Cutting a C₁₈H₁₀ hydrocarbon with two pentagons and three hexagons into fragments: lower bounds in the Hubbard model

The molecule is C₁₈H₁₀, with the SMILES C1=CC2=C3C=CC4=CC=CC5=CC=C(C2=C1)C3=C45. Its 18 carbons, numbered in that order, have one π orbital each, and the 22 bonds are 1–2–…–16, 17–18, 1–16, 3–15, 4–17, 7–18, 11–18 and 14–17. The Hamiltonian is H = −t Σ hᵢⱼ + U Σ nᵢ↑nᵢ↓, where hᵢⱼ = Σσ (c†ᵢσ cⱼσ + h.c.) hops along a bond. Here t = 1 and U = 2, so energies are in units of t.

We bound E₀, the lowest energy of this finite lattice model with 18 π electrons, using interacting pieces of at most six atoms.

Bounds are rounded outwards (lower ones down, upper ones up), unless marked “about”. Gaps and percentages come from the printed numbers.

From above, the best determinant found gives −16.142 and a matrix-product state of bond dimension 200 gives E₀ ≤ −17.182, with a hopping energy of −24.0. For a lower bound, put xᵢ = nᵢ − 1 and qᵢ = xᵢ²/2. Since Σxᵢ = 0, the on-site terms equal 2Σqᵢ, and any multiple μΣxᵢ can be subtracted. If H is cut into pieces, E₀ is at least the sum of their lowest eigenvalues, each taken over all electron numbers N and spins S (Anderson's bound).

Start with the pentagons and hexagons. Each term is shared equally among those of the five pieces that contain it. Here μ = 0. Like pieces share a row.

piece | how many | N, S | energy ≥
−(h₁₂ + h₁,₁₆ + h₂₃ + h₁₅,₁₆) − (1/2)h₃,₁₅ + 2(q₁ + q₂ + q₁₆) + q₃ + q₁₅ | 1 | 6, 0 | −4.019
−(h₃₄ + h₁₄,₁₅) − (1/2)(h₃,₁₅ + h₄,₁₇ + h₁₄,₁₇) + q₃ + q₄ + q₁₄ + q₁₅ + (2/3)q₁₇ | 1 | 5, 1/2 | −3.604
−(h₄₅ + h₅₆ + h₆₇) − (1/2)(h₄,₁₇ + h₇,₁₈ + h₁₇,₁₈) + q₄ + q₇ + 2(q₅ + q₆) + (2/3)(q₁₇ + q₁₈) | 2 | 6, 0 | −4.435
−(h₇₈ + h₈₉ + h₉,₁₀ + h₁₀,₁₁) − (1/2)(h₇,₁₈ + h₁₁,₁₈) + q₇ + q₁₁ + 2(q₈ + q₉ + q₁₀) + (2/3)q₁₈ | 1 | 6, 0 | −4.785

So E₀ ≥ −4.019 − 3.604 − 2×4.435 − 4.785 = −21.278. The pieces' ground states disagree: ⟨h₃,₁₅⟩ is 0.46 in {3, 4, 14, 15, 17} but 1.02 in {1, 2, 3, 15, 16} (the symmetry-averaged trial state has 1.14), and ⟨q₁₇⟩ is 0.103 in {3, 4, 14, 15, 17} but 0.199 in {11, 12, 13, 14, 17, 18} (the trial state has 0.199). Moving a little of a term to the piece where it contributes the higher energy raises the sum.

The next table tunes the shares, then adds a free-electron piece that spans the whole graph (its minimum is −Σ|one-electron levels|), and then lets overlapping pieces trade terms Sᵢ·Sⱼ, xᵢxⱼ and longer hops that cancel in the sum. Each entry has its own tuned μ.

pieces | how many | atoms in each | equal | tuned | free piece | trades | gap/hopping energy | seconds
bonds | 22 | 2 | −35.94 | −35.92 | −23.03 | −23.03 | 24% | 2.4
stars (an atom and its neighbours) | 18 | 3–4 | −21.95 | −20.28 | −19.92 | −19.77 | 11% | 5.7
connected triples | 34 | 3 | −24.65 | −23.41 | −20.82 | −20.65 | 14% | 9.5
pentagons and hexagons | 5 | 5–6 | −21.18 | −21.03 | −19.53 | −19.34 | 9.0% | 13
connected sets of four | 62 | 4 | −25.00 | −20.04 | −19.68 | −18.99 | 7.5% | 53
bonds with all their neighbours | 22 | 4–6 | −22.08 | −19.89 | −19.51 | −18.25 | 4.5% | 70

For the bonds with all their neighbours, the three steps remove 45%, 8% and 26% of the equal shares' gap. The connected sets of four end above the pentagons and hexagons, although the latter have up to six atoms. Without the free piece, the tuned bonds do worse than simply dropping U, which gives about −25.21.

Here is a whole certificate on the pentagons and hexagons, with the shares from the column “free piece” rounded. Here μ = −0.1. Copies are images under the twofold symmetry of H. A piece's slack is its mean in the symmetry-averaged trial state less its bound.

piece | copies | N, S | energy ≥ | slack
−0.8(h₁₂ + h₁,₁₆) − 0.6(h₂₃ + h₁₅,₁₆) − 0.5h₃,₁₅ + 2(q₁ + q₂ + q₁₆) + 1.6(q₃ + q₁₅) + 0.1(x₁ + x₂ + x₁₆) | 1 | 5, 1/2 | −2.188 | 0.181
−0.2(h₃₄ + h₃,₁₅ + h₄,₁₇ + h₁₄,₁₅ + h₁₄,₁₇) + 0.4(q₃ + q₁₅) + q₄ + q₁₄ + 0.8q₁₇ | 1 | 5, 1/2 | −0.586 | 0.335
−0.5(h₄₅ + h₆₇) − 0.2(h₄,₁₇ + h₁₇,₁₈) − 0.8h₅₆ − 0.3h₇,₁₈ + q₄ + q₁₈ + 2(q₅ + q₆) + 1.2q₇ + 0.6q₁₇ + 0.1(x₄ + x₅ + x₆ + x₁₇) | 2 | 6, 0 | −1.829 | 0.472
−0.5(h₇₈ + h₁₀,₁₁) − 0.1(h₇,₁₈ + h₁₁,₁₈) − 0.9(h₈₉ + h₉,₁₀) + 0.8(q₇ + q₁₁) + 2(q₈ + q₉ + q₁₀) + 0.1(x₇ + x₈ + x₉ + x₁₀ + x₁₁ + x₁₈) | 1 | 6, 0 | −2.436 | 0.236
−0.2(h₁₂ + h₁,₁₆ + h₅₆ + h₁₂,₁₃) − 0.4(h₂₃ + h₁₅,₁₆) − 0.8(h₃₄ + h₁₄,₁₅) − 0.3h₃,₁₅ − 0.5(h₄₅ + h₆₇ + h₇₈ + h₁₀,₁₁ + h₁₁,₁₂ + h₁₃,₁₄) − 0.6(h₄,₁₇ + h₇,₁₈ + h₁₁,₁₈ + h₁₄,₁₇ + h₁₇,₁₈) − 0.1(h₈₉ + h₉,₁₀) + 0.1(x₃ + x₁₅) − 0.1x₁₇ | 1 | free | −10.782 | 0.773

So E₀ ≥ −2.188 − 0.586 − 2×1.829 − 2.436 − 10.782 = −19.650. The slacks of all copies add up to 2.469, which is this certificate's gap up to rounding, and 38% of that lies in the piece on {4, 5, 6, 7, 17, 18} and its image. The best entry in the table of all the cuts gives −18.25 ≤ E₀ ≤ −17.182.